A particle in a heptomino

· A B ·
· C D E
F G · ·

A to G are unit squares. Bound the lowest eigenvalue λ of the continuum −∇² in the lettered region, with ψ = 0 on its walls. Where is the coarse lower bound's slack?

Bounds are rounded outwards (lower ones down, upper ones up). Gaps come from the printed bounds.

Enlarging the region lowers λ, so the enclosing 4×3 box gives λ ≥ π²(1/16 + 1/9) ≥ 1.713. Rounding it into a disc of the same area 7 also lowers it (Faber–Krahn), so λ ≥ 2.4048²π/7 ≥ 2.595. Along a wall-to-wall chord of length ℓ, the kinetic energy is at least π²/ℓ² per unit probability. Summed over the axis-parallel chords through a point, 1/ℓ² is 1/9 + 1/9 = 2/9 in C; 1/9 + 1/4 = 13/36 in A, D and G; 1/4 + 1/4 = 1/2 in B; 1/9 + 1 = 10/9 in E; 1/4 + 1 = 5/4 in F. So λ ≥ 2π²/9 ≥ 2.193.

The inscribed 2×2 rectangle ABCD gives λ ≤ π²/2 ≤ 4.935. A better trial state mixes the normalized ground states of three rectangles, each extended by zero: u₁ on ABCD (2×2, level 4.935), u₂ on ACG (1×3, level 10.97) and u₃ on CDE (3×1, level 10.97). Where they overlap, (∫uᵢuⱼ, ∫∇uᵢ·∇uⱼ) is (0.486, 1.74) for u₁u₂ and u₁u₃; (0.256, 0.563) for u₂u₃. These are rounded to the safe side, and ψ = 10u₁ + u₂ + u₃ has ∫ψ² ≥ 121.952 and ∫|∇ψ|² ≤ 586.166, so λ ≤ 4.807.

Hersch's method gives each shared edge its own number p, and adds p∫ψ² over that edge to the energy on one side and −p∫ψ² on the other, which changes nothing in total. Each square then separates into intervals with these Robin coefficients at their ends (∞ at walls), and λ is at least the lowest square's level. The table gives each interval's two coefficients and its ground state, with rounded constants and coordinates measured within the square, and adds up the exact levels, each rounded down.

square | x ends: ground state | y ends: ground state | level ≥
A | (∞, −0.2): sin(1.43x) | (−0.2, ∞): sin(1.43(1−y)) | 2.05 + 2.05 = 4.10
B | (0.2, ∞): sin(1.69(1−x)) | (−0.5, ∞): sin(1.17(1−y)) | 2.85 + 1.35 = 4.20
C | (∞, 0.3): sin(1.74x) | (1.4, 0.2): cos(1.09y − 0.91) | 3.03 + 1.18 = 4.21
D | (−0.3, 2.4): sin(0.891(1−x) + 0.36) | (∞, 0.5): sin(1.84y) | 0.79 + 3.37 = 4.16
E | (−2.4, ∞): sinh(2.36(1−x)) | (∞, ∞): sin(πy) | −5.56 + 9.86 = 4.30
F | (∞, −2.4): sinh(2.36x) | (∞, ∞): sin(πy) | −5.56 + 9.86 = 4.30
G | (2.4, ∞): sin(2.36(1−x)) | (∞, −1.4): sinh(1.14y) | 5.58 − 1.31 = 4.27

Hence λ ≥ 4.10, set by A. Subdividing tightens this. Each row below uses the optimal p on its grid for the lower bound, and Rayleigh–Ritz with piecewise biquadratic functions for the upper one. Graded parts grow as 1:3:5:… from both ends.

parts per side | numbers p | functions | lower | upper | gap/upper | time
1 | 7 | 15 | 4.18 | 4.57 | 8.5% | 7 ms
2 equal | 42 | 85 | 4.31 | 4.50 | 4.2% | 10 ms
4 equal | 196 | 393 | 4.398 | 4.484 | 1.9% | 30 ms
8 equal | 840 | 1681 | 4.440 | 4.478 | 0.85% | 70 ms
8 graded | 840 | 1681 | 4.456 | 4.475 | 0.42% | 90 ms
16 graded | 3472 | 6945 | 4.4683 | 4.4735 | 0.12% | 0.4 s

The certificate's 4.10 closes 80% of the gap between Faber–Krahn's 2.595 and the upper bound 4.4735.

With undivided squares, the best p makes all 7 levels equal, and their Lagrange multipliers act as probabilities. On the best trial state the 7 inequalities have a total slack of 4.4735 − 4.18 ≈ 0.29. The shares, uncertified, are:

square | multiplier | trial probability | slack
D | 29.3% | 28.8% | 27.2%
C | 28.9% | 27.8% | 48.6%
B | 19.5% | 21.3% | 5.1%
A | 16.7% | 19.9% | 0.7%
G | 3.7% | 1.3% | 14.1%
E | 1.3% | 0.8% | 3.6%
F | 0.6% | 0.1% | 0.7%